Whole electrons as constraints: stibine (SbH₃) as the Sb–H1 bond stretches, (8e, 7o)

The model geometry is C3v, with these bond lengths in Å: each Sb–H 1.72. Angle: H1–Sb–H2 91°. From there Sb–H1 is set to r = 1.72, 3.4, 4.3 and 5.5 Å, the pieces moving rigidly. At each point H is the Coulomb Hamiltonian of 8 electrons in the 7 active orbitals of a ¹A′ CASSCF/def2-SVP (core potential on Sb) solution, with 9 inner orbitals (6 a′, 3 a″) kept full. This finite model is defined by its integrals in double precision, and its lower bounds say nothing about the continuum.

The active orbitals are rotated to diagonalize their Löwdin population on one side of the bond, A (Sb, H2 and H3), assigned to A if that exceeds ½, and made natural within each side. At 5.5 Å, A has orbitals 1, 2, 3, 4, 5 and 6 of these (Cs labels):
1 (a′): on Sb; Sb 5s 86%
2 (a′): σ(Sb–H2, Sb–H3); Sb 5p 55%, H2/H3 1s 44%
3 (a″): σ(Sb–H2, Sb–H3); H2/H3 1s 57%, Sb 5p 42%
4 (a′): Sb 5p
5 (a″): σ*(Sb–H2, Sb–H3); Sb 5p 55%, H2/H3 1s 43%
6 (a′): σ*(Sb–H2, Sb–H3); H2/H3 1s 47%, Sb 5p 38%
7 (a′): H1 1s

E(r) is H's lowest singlet eigenvalue, in millihartree (mEh) from −241.022 hartree, and the stretching energy is E(5.5 Å) − E(1.72 Å). Do the density-matrix lower bounds share out fractions of an electron, and what does it buy to forbid that?

Energy bounds are rounded outwards (lower ones down, upper ones up). The gaps and percentages that follow come from the printed numbers.

⟨H⟩ is linear in the one- and two-electron density matrices (the moments), so its minimum under conditions that every state obeys is a lower bound, here certified in interval arithmetic. The minimizing moments are called the optimum. With annihilators a, occupations n = a†a and their total N, ⟨B†B⟩ ≥ 0 for any linear combination B of monomials aa (D), a†a† (Q) or a†a (G). For aaa (T1) or a†aa (T2), the three-electron terms cancel in ⟨B†B + BB†⟩ ≥ 0. The moments are spin-invariant, and obey the sum rules ⟨X(N − 8)⟩ = ⟨XS_z⟩ = 0 for X = 1 or a†a.

A count K, meaning a sum of occupations with integer coefficients, has integer eigenvalues, so ⟨(K − j)(K − j − 1)⟩ ≥ 0 for every whole j. This cut is linear in the moments. It says that if ⟨K⟩ has the fractional part f, then K's variance is at least f(1 − f), where G only asks for 0.

Full CI gives a numerically exact trial state Ψ, and a stretching energy of 94.854 mEh. Each lower bound below is followed by its gap to the trial energy, as a share of that. N_A counts the active electrons on A, and is listed by its mean and variance (rounded and uncertified).
r | E ≤ | N_A in Ψ | E ≥ by DQG | its N_A | E ≥ by DQG+T1+T2 | its N_A
1.72 Å | −0.392 | 6.938, 0.377 | −4.99 (4.8%) | 6.936, 0.372 | −0.424 (0.034%) | 6.938, 0.377
3.4 Å | 87.744 | 6.981, 0.047 | 82.21 (5.8%) | 6.978, 0.049 | 87.693 (0.054%) | 6.981, 0.047
4.3 Å | 93.812 | 6.998, 0.005 | 88.66 (5.4%) | 6.997, 0.006 | 93.770 (0.044%) | 6.998, 0.005
5.5 Å | 94.462 | 7.000, 0.000 | 89.47 (5.3%) | 7.000, 0.000 | 94.424 (0.040%) | 7.000, 0.000
At 5.5 Å neither optimum clearly breaks the cut for N_A, but other counts can still be too sharp.

At 5.5 Å, Ψ has the leading weights |2221001⟩ 0.960, |2111111⟩ 0.016, |2201201⟩ 0.0069, |2201021⟩ 0.0041 (digits are occupations), and the mean occupations 2.00, 1.97, 1.96, 1.00, 0.04, 0.04, 1.00. The DQG optimum has 1.99, 1.96, 1.95, 1.01, 0.05, 0.04, 1.00. A search over coefficients 0 and ±1 now adds, at first one at a time, cuts that are violated by over 0.001 (n with no arrow counts both spins). Each line describes the optimum under the cuts above it, only the first few are shown, and a sum marked ≈ was taken before rounding. From DQG, each line's cut is the best of up to six tried.

From DQG, where E ≥ 89.47:
K = n₁↑ + n₄↑ + n₇↑ − n₁↓ − n₄↓ has the mean 0.5002 and the variance 0.2434, below 0.5002×0.4998 = 0.2500 (in Ψ, 0.5000 and 0.2547). Imposing ⟨K(K − 1)⟩ ≥ 0 gives E ≥ 89.58, with 2.2% of the gap closed.
K = n₅↑ + n₆↑ + n₇↑ − n₅↓ − n₆↓ has the mean 0.5002 and the variance 0.2442, below 0.5002×0.4998 = 0.2500 (in Ψ, 0.5000 and 0.2516). Imposing ⟨K(K − 1)⟩ ≥ 0 gives E ≥ 89.62, with 3.0% of the gap closed so far.
K = n₂↑ + n₃↑ + n₇↑ − n₂↓ − n₃↓ has the mean 0.5002 and the variance 0.2447, below 0.5002×0.4998 = 0.2500 (in Ψ, 0.5000 and 0.2518). Imposing ⟨K(K − 1)⟩ ≥ 0 gives E ≥ 89.76, with 5.8% of the gap closed so far.
K = n₅↓ + n₆↓ − n₆↑ has the mean 0.0231 and the variance 0.0205, below 0.0231×0.9769 = 0.0226 (in Ψ, 0.0208 and 0.0229). Imposing ⟨K(K − 1)⟩ ≥ 0 gives E ≥ 89.81, with 6.8% of the gap closed so far.
K = n₄ + n₇ has the mean 2.0158 and the variance 0.0131, below 0.0158×0.9842 = 0.0156 (in Ψ, 2.0000 and 0.0000). Imposing ⟨(K − 2)(K − 3)⟩ ≥ 0 gives E ≥ 89.83, with 7.2% of the gap closed so far.

At 3.4 Å, the orbitals are 1 [on Sb, a′], 2 [σ(Sb–H2, Sb–H3), a′], 3 [σ(Sb–H2, Sb–H3), a″], 4 [Sb 5p, a′], 5 [σ*(Sb–H2, Sb–H3), a″], 6 [σ*(Sb–H2, Sb–H3), a′] and 7 [H1 1s, a′], with the first 6 on A. Ψ has the leading weights |2221001⟩ 0.914, |2220002⟩ 0.031, |2111111⟩ 0.015, |2222000⟩ 0.014, and the mean occupations 1.99, 1.97, 1.96, 0.98, 0.04, 0.04, 1.02. The DQG optimum has 1.98, 1.96, 1.95, 0.99, 0.05, 0.04, 1.02.

From DQG, where E ≥ 82.21:
K = n₂↑ + n₃↑ + n₇↑ − n₂↓ − n₃↓ has the mean 0.5110 and the variance 0.2462, below 0.5110×0.4890 = 0.2499 (in Ψ, 0.5096 and 0.2518). Imposing ⟨K(K − 1)⟩ ≥ 0 gives E ≥ 82.23, with 0.4% of the gap closed.
K = n₅↑ + n₆↑ + n₇↑ − n₅↓ − n₆↓ has the mean 0.5110 and the variance 0.2458, below 0.5110×0.4890 = 0.2499 (in Ψ, 0.5096 and 0.2516). Imposing ⟨K(K − 1)⟩ ≥ 0 gives E ≥ 82.29, with 1.4% of the gap closed so far.
K = n₄ + n₇ has the mean 2.0174 and the variance 0.0135, below 0.0174×0.9826 = 0.0171 (in Ψ, 2.0017 and 0.0023). Imposing ⟨(K − 2)(K − 3)⟩ ≥ 0 gives E ≥ 82.34, with 2.3% of the gap closed so far.
K = n₅↑ + n₆↑ − n₆↓ has the mean 0.0231 and the variance 0.0209, below 0.0231×0.9769 = 0.0226 (in Ψ, 0.0207 and 0.0227). Imposing ⟨K(K − 1)⟩ ≥ 0 gives E ≥ 82.37, with 2.9% of the gap closed so far.

The lower bounds after up to 14 such cuts each (at most 12 a round), with the share of each gap that the cut for N_A alone closes, and that all of them close (– if the search found none violated by over 0.001 at the start, or there was no gap):
r | DQG and cuts | N_A alone | all cuts | DQG+T1+T2 and cuts | N_A alone | all cuts
1.72 Å | −4.97 (4.8%) | – | 0.4% | −0.424 (0.034%) | – | –
3.4 Å | 82.37 (5.7%) | – | 2.9% | 87.693 (0.054%) | – | –
4.3 Å | 88.98 (5.1%) | – | 6.2% | 93.770 (0.044%) | – | –
5.5 Å | 89.85 (4.9%) | – | 7.6% | 94.424 (0.040%) | – | –

At 5.5 Å, DQG with cuts (11 s, the whole search included) is still looser than DQG+T1+T2 without (3.0 s). In this orbital space the stretching energy is at least 89.47 − (−0.392) = 89.862 mEh by DQG, and at least 94.424 − (−0.392) = 94.816 by DQG+T1+T2.